# A lower bound for every wave function made of electron pairs in fixed orbitals: 4 electrons in 4 orbitals of sulfine

Sulfine (CH₂OS, SMILES C=S=O). Bond lengths in Å: C–S 1.63; S–O 1.46. We keep 4 electrons in 4 localized RHF/cc-pVDZ orbitals, and freeze the other 28. Filled in the mean field: 1 = σ(C–S), 2 = π(C–S). Empty: 3 = π*(C–S–O), 4 = σ*(C–S). Only h_pp and the Coulomb and exchange integrals are kept, as no others matter below.

H = Σ h_pq E_pq + ½ Σ (pq|rs) (E_pq E_rs − δ_qr E_ps), where E_pq = a†_p↑ a_q↑ + a†_p↓ a_q↓. It is defined by these rounded integrals, in units of 10 millihartree, with h_pq = h_qp and (pq|rs) = (qp|rs) = (rs|pq). Any others are zero.
h11 = −248, h22 = −176, h33 = −142, h44 = −135
(11|11) = 70, (11|22) = 47, (11|33) = 43, (11|44) = 56, (22|22) = 42, (22|33) = 39, (22|44) = 42, (33|33) = 41, (33|44) = 41, (44|44) = 51
(12|12) = 6, (13|13) = 2, (14|14) = 12, (23|23) = 11, (24|24) = 2, (34|34) = 3

Proved bounds are rounded outwards, the gaps between them come from the printed numbers, and a number after “at most” is rounded up. Means, estimates and other approximate numbers below are rounded one at a time, so a list of them can miss its exact total in the last digit, and one that shows as zero may just be small.

Let E be the lowest energy of 4 electrons among states in which each of these orbitals is either empty or doubly occupied (seniority zero). They include perfect pairing, the antisymmetrized geminal power and pair coupled cluster in these orbitals, so a lower bound on E limits the expectation value of H in any of those wave functions.

## Pairs as hard-core bosons

Let b_p = a_p↓ a_p↑ and N_p = b_p†b_p, which is 0 or 1. The b of different orbitals commute, and b_p b_p† = 1 − N_p. On these states
H = Σ_p (2 h_pp + (pp|pp)) N_p + Σ_{p<q} (4 (pp|qq) − 2 K_pq) N_p N_q + Σ_{p<q} K_pq (b_p†b_q + b_q†b_p),
with K_pq = (pq|pq). Count departures from the mean-field state Φ by x_i = 1 − N_i for its filled orbitals and x_a = N_a for its empty ones. Then the first two sums are
D = −560 + 250 x1 + 134 x2 + 59 x3 + 145 x4 + 176 x1x2 − 168 x1x3 − 200 x1x4 − 134 x2x3 − 164 x2x4 + 158 x3x4

## A trial state

Moving a pair from i to a raises D by some Δ. If that were the only excitation, it would have the amplitude −t, with t = K/(Δ/2 + √(Δ²/4 + K²)), and would lower the energy by K t. These are the main ones.

| i → a | K | Δ | t | K t |
| --- | --- | --- | --- | --- |
| 1 → 3 | 2 | 141 | 0.014 | 0.03 |
| 1 → 4 | 12 | 195 | 0.0613 | 0.74 |
| 2 → 3 | 11 | 59 | 0.180 | 1.98 |
| 2 → 4 | 2 | 115 | 0.017 | 0.03 |

Tuning the amplitudes numerically for the lowest energy gives
ψ = exp(−0.01 b3†b1 − 0.06 b4†b1 − 0.18 b3†b2 − 0.01 b4†b2) Φ.
Summing exactly over its 6 configurations gives ⟨x⟩ ≈ (0.004, 0.031, 0.031, 0.004). D has the mean −557.4239 and the hops −5.3064, both rounded up, so E ≤ −562.73.

## A nearly linear bound on D

The squares will need a positive multiple of each x, so first get rid of most of D's products. They are large, but they are nearly those of the square of the total charge. With y_i = −x_i and y_a = x_a, the sum Σ y is zero, so we may subtract (Σ λ_p y_p)(Σ y). That takes λ_p + λ_q from the coefficient of each y_p y_q, and λ_p from that of x_p, as x² = x. If every y_p y_q had the same coefficient, taking each λ to be half of it would remove them all. In general we tune the λ numerically for the best final bound, together with the bounds on the products that remain. That tuning allows the square of any combination of the b, or of the b†, and not only the simpler squares in the next section. Tuning the λ, with general squares and nothing rounded, reaches a lower bound of about −562.73 (computed, not proved). With
λ = (106, 70, 64, 94),
D = −560 + 144 x1 + 64 x2 − 5 x3 + 51 x4 + 2 x1x3
Keep each positive product k_ia x_i x_a whose filled and empty orbitals are joined by a hop, and drop the other positive products.
That leaves
D ≥ −560 + 144 x1 + 64 x2 − 5 x3 + 51 x4 + 2 x1x3

## Squares that vanish to first order

To first order in its amplitudes, a state like ψ is annihilated by B_i = b_i† + Σ_a t_ia b_a† and by B_a = b_a + Σ_i t_ia b_i. Subtract Σ z_p B_p†B_p from H. Subtract the square of b_i†b_a + t_ia too, with the weight k_ia, which uses up a kept product and costs k_ia t_ia². That removes the hop between i and a exactly if t_ia = K_ia/(z_i + z_a + k_ia). The squares of the B also contain z_p x_p + r_p (1 − x_p), where r_p = Σ_q z_q t_pq², which we round up, and the r are what lowers the bound. A hop c between two filled or two empty orbitals becomes a square when |c| (x_p + x_q) is added, so that is taken from the x too. The z should be as large as all this allows. Subtracting μ Σ y trades the filled orbitals' coefficients against the empty ones'. The numerically tuned value μ = −33 leaves room for
z = (105.5, 26.3, 26.3, 81.6)
B1 = b1† + (2/133.8) b3† + (12/187.1) b4†
B2 = b2† + (11/52.6) b3† + (2/107.9) b4†
B3 = b3 + (2/133.8) b1 + (11/52.6) b2
B4 = b4 + (12/187.1) b1 + (2/107.9) b2

The squares' cross terms also change the hops between two filled or two empty orbitals, to c = K_pq − Σ_s z_s t_ps t_qs. The table below adds up their unrounded sizes for each orbital, and rounds up. The c are about
5.82 for 1–2, 2.80 for 3–4

| orbital | coefficient of x, with μ | z | r | sizes of its leftover hops | what is left |
| --- | --- | --- | --- | --- | --- |
| 1 | 111 | 105.5 | 0.342 | 5.83 | 0.012 |
| 2 | 31 | 26.3 | 1.179 | 5.83 | 0.049 |
| 3 | 28 | 26.3 | 1.174 | 2.8 | 0.074 |
| 4 | 84 | 81.6 | 0.444 | 2.8 | 0.044 |

No leftover is negative. The terms k t² add up to at most 0.001. Hence E ≥ −560 − 0.342 − 1.179 − 1.174 − 0.444 − 0.001 = −563.14.

The lower bound is at most 0.41 below the upper bound. Evaluating each nonnegative part in ψ shows where that slack lies.

| part | slack |
| --- | --- |
| the squares for the filled orbitals | 0.03 |
| the squares for the empty orbitals | 0.03 |
| the squares for the leftover hops | 0.34 |
| the squares of the b_i†b_a + t | 0.00 |
| the products that were dropped or bounded | 0.00 |
| the leftover terms in x, and rounding | 0.01 |

## Putting the other hops to work

A hop K between two filled or two empty orbitals was paid for by the plain square of b_p + b_q or its adjoint, which doesn't vanish on ψ. Use the square of B_p + B_q instead. It pays for part of the main hops as well, and should win back up to about K Σ_s (t_ps + t_qs)².

| hop | K | estimated gain |
| --- | --- | --- |
| 1–2 | 6 | 0.34 |
| 3–4 | 3 | 0.17 |

Do this for 1–2 and 3–4. So subtract Σ Z_pq B_p†B_q, where the matrix Z has z on its diagonal and these K off it, and is positive definite. The amplitudes must now solve Σ_j Z_ij t_ja + Σ_b t_ib Z_ba + k_ia t_ia = K_ia, and r_p = Σ t_pq Z_qs t_sp. With μ = −35, take
z = (109.1, 29.8, 30.8, 86.2)
B1 = b1† + 0.0052 b3† + 0.0611 b4†
B2 = b2† + 0.1805 b3† + 0.0094 b4†
B3 = b3 + 0.0052 b1 + 0.1805 b2
B4 = b4 + 0.0611 b1 + 0.0094 b2

The squares' cross terms also change the hops between two filled or two empty orbitals, to c = K_pq − Z_pq − Σ t_ps Z_su t_uq. The table below adds up their unrounded sizes for each orbital, and rounds up. The c are about
−0.11 for 1–2, −0.15 for 3–4

| orbital | coefficient of x, with μ | z | r | sizes of its leftover hops | what is left |
| --- | --- | --- | --- | --- | --- |
| 1 | 109 | 109.1 | 0.325 | 0.12 | 0.105 |
| 2 | 29 | 29.8 | 1.022 | 0.12 | 0.102 |
| 3 | 30 | 30.8 | 0.986 | 0.16 | 0.026 |
| 4 | 86 | 86.2 | 0.417 | 0.16 | 0.057 |

No leftover is negative. Rounding the amplitudes leaves hops between filled and empty orbitals whose sizes add up to at most 0.013. The terms k t² add up to at most 0.001. Hence E ≥ −560 − 0.325 − 1.022 − 0.986 − 0.417 − 0.013 − 0.001 = −562.764.

The lower bound is at most 0.04 below the upper bound. Evaluating each nonnegative part in ψ shows where that slack lies.

| part | slack |
| --- | --- |
| the squares for the filled orbitals | 0.00 |
| the squares for the empty orbitals | 0.00 |
| the squares for the leftover hops | 0.01 |
| the squares of the b_i†b_a + t | 0.00 |
| the products that were dropped or bounded | 0.00 |
| the leftover terms in x, and rounding | 0.02 |
| rounding of the total and of the rows above | 0.01 |

## Testing a natural-orbital functional

Piris's functional PNOF7 prescribes the means of x_p x_q and b_p†b_q directly, without a wave function. Pair the orbitals as 1–4 and 2–3, and let φ_p = √(⟨x_p⟩(1 − ⟨x_p⟩)). The two orbitals of a pair are excited together, with ⟨b_i†b_a⟩ = −φ_i. Orbitals of different pairs are excited independently, and yet have ⟨b_p†b_q⟩ = −φ_p φ_q. With ⟨x⟩ = 0.005 and 0.037 for the pairs, which is near its minimum, and 0 for any other orbital, its energy is about −563.03. That is below the bound, so no paired state has these means, and some part of the proof must be negative for them.

| part | value for PNOF7 |
| --- | --- |
| the squares for the filled orbitals | −0.20 |
| the squares for the empty orbitals | −0.11 |
| the squares for the leftover hops | 0.02 |
| the squares of the b_i†b_a + t | 0.00 |
| the products that were dropped or bounded | 0.00 |
| the leftover terms in x, and rounding | 0.02 |

## Result

So, rounding outwards, −562.77 ≤ E ≤ −562.73 is proved for this Hamiltonian. The window is 0.04 wide (about 0.40 millihartree), against the 2.73 by which the upper bound lies below the mean-field determinant. Diagonalizing in floating point gives E ≈ −562.73, which isn't part of the proof.

# The same method for one C=S bond of sulfine with its C–S bond stretched to 2.10 Å

Sulfine (CH₂OS, SMILES C=S=O), with its C–S bond stretched from 1.63 to 2.10 Å. We keep 4 electrons in 4 localized RHF/cc-pVDZ orbitals, and freeze the other 28. Filled in the mean field: 1 = σ(C–S), 2 = π(C–S). Empty: 3 = π*(C–S), 4 = σ*(C–S). Only h_pp and the Coulomb and exchange integrals are kept, as no others matter below.

H = Σ h_pq E_pq + ½ Σ (pq|rs) (E_pq E_rs − δ_qr E_ps), where E_pq = a†_p↑ a_q↑ + a†_p↓ a_q↓. It is defined by these rounded integrals, in units of 10 millihartree, with h_pq = h_qp and (pq|rs) = (qp|rs) = (rs|pq). Any others are zero.
h11 = −190, h22 = −151, h33 = −134, h44 = −133
(11|11) = 56, (11|22) = 38, (11|33) = 41, (11|44) = 46, (22|22) = 38, (22|33) = 34, (22|44) = 37, (33|33) = 43, (33|44) = 37, (44|44) = 44
(12|12) = 3, (13|13) = 2, (14|14) = 12, (23|23) = 10, (24|24) = 2, (34|34) = 2

Let E be the lowest energy of 4 electrons among states in which each of these orbitals is either empty or doubly occupied (seniority zero).

## Pairs as hard-core bosons

On these states
H = Σ_p (2 h_pp + (pp|pp)) N_p + Σ_{p<q} (4 (pp|qq) − 2 K_pq) N_p N_q + Σ_{p<q} K_pq (b_p†b_q + b_q†b_p),
with K_pq = (pq|pq). Count departures from the mean-field state Φ by x_i = 1 − N_i for its filled orbitals and x_a = N_a for its empty ones. Then the first two sums are
D = −442 + 178 x1 + 118 x2 + 51 x3 + 82 x4 + 146 x1x2 − 160 x1x3 − 160 x1x4 − 116 x2x3 − 144 x2x4 + 144 x3x4

## A trial state

| i → a | K | Δ | t | K t |
| --- | --- | --- | --- | --- |
| 1 → 3 | 2 | 69 | 0.029 | 0.06 |
| 1 → 4 | 12 | 100 | 0.118 | 1.42 |
| 2 → 3 | 10 | 53 | 0.182 | 1.82 |
| 2 → 4 | 2 | 56 | 0.036 | 0.07 |

Tuning the amplitudes numerically for the lowest energy gives
ψ = exp(−0.02 b3†b1 − 0.12 b4†b1 − 0.18 b3†b2 − 0.02 b4†b2) Φ.
Summing exactly over its 6 configurations gives ⟨x⟩ ≈ (0.015, 0.032, 0.032, 0.015). D has the mean −438.87 and the hops −6.42, both rounded up, so E ≤ −445.29.

## A nearly linear bound on D

With y_i = −x_i and y_a = x_a, the sum Σ y is zero, so we may subtract (Σ λ_p y_p)(Σ y). Tuning the λ, with general squares and nothing rounded, reaches a lower bound of about −445.52 (computed, not proved). With
λ = (92, 54, 62, 82),
D = −442 + 86 x1 + 64 x2 − 11 x3 − 6 x1x3 + 14 x1x4 − 8 x2x4
Keep each positive product k_ia x_i x_a whose filled and empty orbitals are joined by a hop, and drop the other positive products. Bound each negative one by its own x, using x_p (1 − x_q) ≥ 0:
−6 x1x3 ≥ −6 x1, −8 x2x4 ≥ −8 x4
That leaves
D ≥ −442 + 80 x1 + 64 x2 − 11 x3 − 8 x4 + 14 x1x4

## Squares that vanish to first order

Subtract Σ z_p B_p†B_p from H. Subtract the square of b_i†b_a + t_ia too, with the weight k_ia, which uses up a kept product and costs k_ia t_ia². That removes the hop between i and a exactly if t_ia = K_ia/(z_i + z_a + k_ia). The numerically tuned value μ = −37 leaves room for
z = (40.8, 25.3, 25.3, 28.2)
B1 = b1† + (2/66.1) b3† + (12/83) b4†
B2 = b2† + (10/50.6) b3† + (2/53.5) b4†
B3 = b3 + (2/66.1) b1 + (10/50.6) b2
B4 = b4 + (12/83) b1 + (2/53.5) b2

The squares' cross terms also change the hops between two filled or two empty orbitals, to c = K_pq − Σ_s z_s t_ps t_qs. The table below adds up their unrounded sizes for each orbital, and rounds up. The c are about
2.70 for 1–2, 1.63 for 3–4

| orbital | coefficient of x, with μ | z | r | sizes of its leftover hops | what is left |
| --- | --- | --- | --- | --- | --- |
| 1 | 43 | 40.8 | 0.613 | 2.7 | 0.113 |
| 2 | 27 | 25.3 | 1.028 | 2.7 | 0.028 |
| 3 | 26 | 25.3 | 1.026 | 1.64 | 0.086 |
| 4 | 29 | 28.2 | 0.889 | 1.64 | 0.049 |

No leftover is negative. The terms k t² add up to at most 0.293. Hence E ≥ −442 − 0.613 − 1.028 − 1.026 − 0.889 − 0.293 = −445.849.

The lower bound is at most 0.56 below the upper bound.

| part | slack |
| --- | --- |
| the squares for the filled orbitals | 0.05 |
| the squares for the empty orbitals | 0.04 |
| the squares for the leftover hops | 0.25 |
| the squares of the b_i†b_a + t | 0.01 |
| the products that were dropped or bounded | 0.19 |
| the leftover terms in x, and rounding | 0.01 |
| rounding of the total and of the rows above | 0.01 |

## Putting the other hops to work

A hop K between two filled or two empty orbitals was paid for by the plain square of b_p + b_q or its adjoint, which doesn't vanish on ψ. Use the square of B_p + B_q instead.

| hop | K | estimated gain |
| --- | --- | --- |
| 1–2 | 3 | 0.26 |
| 3–4 | 2 | 0.17 |

Do this for 1–2 and 3–4. So subtract Σ Z_pq B_p†B_q, where the matrix Z has z on its diagonal and these K off it, and is positive definite. The amplitudes must now solve Σ_j Z_ij t_ja + Σ_b t_ib Z_ba + k_ia t_ia = K_ia, and r_p = Σ t_pq Z_qs t_sp. With μ = −37, take
z = (43.3, 27.6, 26.6, 29.5)
B1 = b1† + 0.0168 b3† + 0.1371 b4†
B2 = b2† + 0.1828 b3† + 0.0214 b4†
B3 = b3 + 0.0168 b1 + 0.1828 b2
B4 = b4 + 0.1371 b1 + 0.0214 b2

The squares' cross terms also change the hops between two filled or two empty orbitals, to c = K_pq − Z_pq − Σ t_ps Z_su t_uq. The table below adds up their unrounded sizes for each orbital, and rounds up. The c are about
−0.22 for 1–2, −0.28 for 3–4

| orbital | coefficient of x, with μ | z | r | sizes of its leftover hops | what is left |
| --- | --- | --- | --- | --- | --- |
| 1 | 43 | 43.3 | 0.572 | 0.22 | 0.052 |
| 2 | 27 | 27.6 | 0.919 | 0.22 | 0.099 |
| 3 | 26 | 26.6 | 0.953 | 0.29 | 0.063 |
| 4 | 29 | 29.5 | 0.845 | 0.29 | 0.055 |

No leftover is negative. Rounding the amplitudes leaves hops between filled and empty orbitals whose sizes add up to at most 0.008. The terms k t² add up to at most 0.264. Hence E ≥ −442 − 0.572 − 0.919 − 0.953 − 0.845 − 0.008 − 0.264 = −445.561.

The lower bound is at most 0.28 below the upper bound.

| part | slack |
| --- | --- |
| the squares for the filled orbitals | 0.02 |
| the squares for the empty orbitals | 0.01 |
| the squares for the leftover hops | 0.02 |
| the squares of the b_i†b_a + t | 0.01 |
| the products that were dropped or bounded | 0.19 |
| the leftover terms in x, and rounding | 0.02 |
| rounding of the total and of the rows above | 0.01 |

## Testing a natural-orbital functional

Piris's functional PNOF7 prescribes the means of x_p x_q and b_p†b_q directly, without a wave function. Pair the orbitals as 1–4 and 2–3, and let φ_p = √(⟨x_p⟩(1 − ⟨x_p⟩)). With ⟨x⟩ = 0.018 and 0.04 for the pairs, which is near its minimum, and 0 for any other orbital, its energy is about −445.67. That is below the bound, so no paired state has these means, and some part of the proof must be negative for them.

| part | value for PNOF7 |
| --- | --- |
| the squares for the filled orbitals | −0.26 |
| the squares for the empty orbitals | −0.17 |
| the squares for the leftover hops | 0.06 |
| the squares of the b_i†b_a + t | 0.00 |
| the products that were dropped or bounded | 0.24 |
| the leftover terms in x, and rounding | 0.02 |

## Result

So, rounding outwards, −445.57 ≤ E ≤ −445.29 is proved for this Hamiltonian. The window is 0.28 wide (about 2.8 millihartree), against the 3.29 by which the upper bound lies below the mean-field determinant. Diagonalizing in floating point gives E ≈ −445.30, which isn't part of the proof.

# The same method for 4 electrons in 4 orbitals of sulfine with its C–S bond stretched to 2.45 Å

Sulfine (CH₂OS, SMILES C=S=O), with its C–S bond stretched from 1.63 to 2.45 Å. Bond lengths in Å: S–O 1.46. We keep 4 electrons in 4 localized RHF/cc-pVDZ orbitals, and freeze the other 28. Filled in the mean field: 1 = sp(C), 2 = p(S). Empty: 3 = p(C), 4 = σ*(C–S–O). Only h_pp and the Coulomb and exchange integrals are kept, as no others matter below.

H = Σ h_pq E_pq + ½ Σ (pq|rs) (E_pq E_rs − δ_qr E_ps), where E_pq = a†_p↑ a_q↑ + a†_p↓ a_q↓. It is defined by these rounded integrals, in units of 10 millihartree, with h_pq = h_qp and (pq|rs) = (qp|rs) = (rs|pq). Any others are zero.
h11 = −165, h22 = −138, h33 = −132, h44 = −118
(11|11) = 59, (11|22) = 27, (11|33) = 50, (11|44) = 32, (22|22) = 46, (22|33) = 23, (22|44) = 37, (33|33) = 58, (33|44) = 26, (44|44) = 43
(12|12) = 1, (13|13) = 6, (14|14) = 6, (23|23) = 2, (24|24) = 2, (34|34) = 1

Let E be the lowest energy of 4 electrons among states in which each of these orbitals is either empty or doubly occupied (seniority zero).

## Pairs as hard-core bosons

On these states
H = Σ_p (2 h_pp + (pp|pp)) N_p + Σ_{p<q} (4 (pp|qq) − 2 K_pq) N_p N_q + Σ_{p<q} K_pq (b_p†b_q + b_q†b_p),
with K_pq = (pq|pq). Count departures from the mean-field state Φ by x_i = 1 − N_i for its filled orbitals and x_a = N_a for its empty ones. Then the first two sums are
D = −395 + 165 x1 + 124 x2 + 70 x3 + 67 x4 + 106 x1x2 − 188 x1x3 − 116 x1x4 − 88 x2x3 − 144 x2x4 + 102 x3x4

## A trial state

| i → a | K | Δ | t | K t |
| --- | --- | --- | --- | --- |
| 1 → 3 | 6 | 47 | 0.1256 | 0.75 |
| 1 → 4 | 6 | 116 | 0.052 | 0.31 |
| 2 → 3 | 2 | 106 | 0.019 | 0.04 |
| 2 → 4 | 2 | 47 | 0.042 | 0.08 |

Tuning the amplitudes numerically for the lowest energy gives
ψ = exp(−0.12 b3†b1 − 0.05 b4†b1 − 0.02 b3†b2 − 0.04 b4†b2) Φ.
Summing exactly over its 6 configurations gives ⟨x⟩ ≈ (0.017, 0.002, 0.015, 0.004). D has the mean −393.93 and the hops −2.22, both rounded up, so E ≤ −396.15.

## A nearly linear bound on D

With y_i = −x_i and y_a = x_a, the sum Σ y is zero, so we may subtract (Σ λ_p y_p)(Σ y). Tuning the λ, with general squares and nothing rounded, reaches a lower bound of about −396.44 (computed, not proved). With
λ = (72, 34, 54, 48),
D = −395 + 93 x1 + 90 x2 + 16 x3 + 19 x4 − 62 x1x3 + 4 x1x4 − 62 x2x4
Keep each positive product k_ia x_i x_a whose filled and empty orbitals are joined by a hop, and drop the other positive products. Bound each negative one by its own x, using x_p (1 − x_q) ≥ 0:
−62 x1x3 ≥ −21 x1 − 41 x3, −62 x2x4 ≥ −41 x2 − 21 x4
That leaves
D ≥ −395 + 72 x1 + 49 x2 − 25 x3 − 2 x4 + 4 x1x4

## Squares that vanish to first order

Subtract Σ z_p B_p†B_p from H. Subtract the square of b_i†b_a + t_ia too, with the weight k_ia, which uses up a kept product and costs k_ia t_ia². That removes the hop between i and a exactly if t_ia = K_ia/(z_i + z_a + k_ia). The numerically tuned value μ = −37 leaves room for
z = (34.6, 11.3, 12, 34.6)
B1 = b1† + (6/46.6) b3† + (6/73.2) b4†
B2 = b2† + (2/23.3) b3† + (2/45.9) b4†
B3 = b3 + (6/46.6) b1 + (2/23.3) b2
B4 = b4 + (6/73.2) b1 + (2/45.9) b2

The squares' cross terms also change the hops between two filled or two empty orbitals, to c = K_pq − Σ_s z_s t_ps t_qs. The table below adds up their unrounded sizes for each orbital, and rounds up. The c are about
0.74 for 1–2, 0.59 for 3–4

| orbital | coefficient of x, with μ | z | r | sizes of its leftover hops | what is left |
| --- | --- | --- | --- | --- | --- |
| 1 | 35 | 34.6 | 0.432 | 0.75 | 0.082 |
| 2 | 12 | 11.3 | 0.155 | 0.75 | 0.105 |
| 3 | 12 | 12 | 0.657 | 0.6 | 0.057 |
| 4 | 35 | 34.6 | 0.254 | 0.6 | 0.054 |

No leftover is negative. The terms k t² add up to at most 0.027. Hence E ≥ −395 − 0.432 − 0.155 − 0.657 − 0.254 − 0.027 = −396.525.

The lower bound is at most 0.38 below the upper bound.

| part | slack |
| --- | --- |
| the squares for the filled orbitals | 0.09 |
| the squares for the empty orbitals | 0.09 |
| the squares for the leftover hops | 0.04 |
| the squares of the b_i†b_a + t | 0.00 |
| the products that were dropped or bounded | 0.14 |
| the leftover terms in x, and rounding | 0.00 |
| rounding of the total and of the rows above | 0.02 |

We also tried paying for the hops 1–2 and 3–4 with squares of B_p + B_q, for an estimated gain of up to 0.12. But the bound rose by only about 0.069, so we stay with the simpler proof.

## Result

So, rounding outwards, −396.53 ≤ E ≤ −396.15 is proved for this Hamiltonian. The window is 0.38 wide (about 3.8 millihartree), against the 1.15 by which the upper bound lies below the mean-field determinant. Diagonalizing in floating point gives E ≈ −396.16, which isn't part of the proof.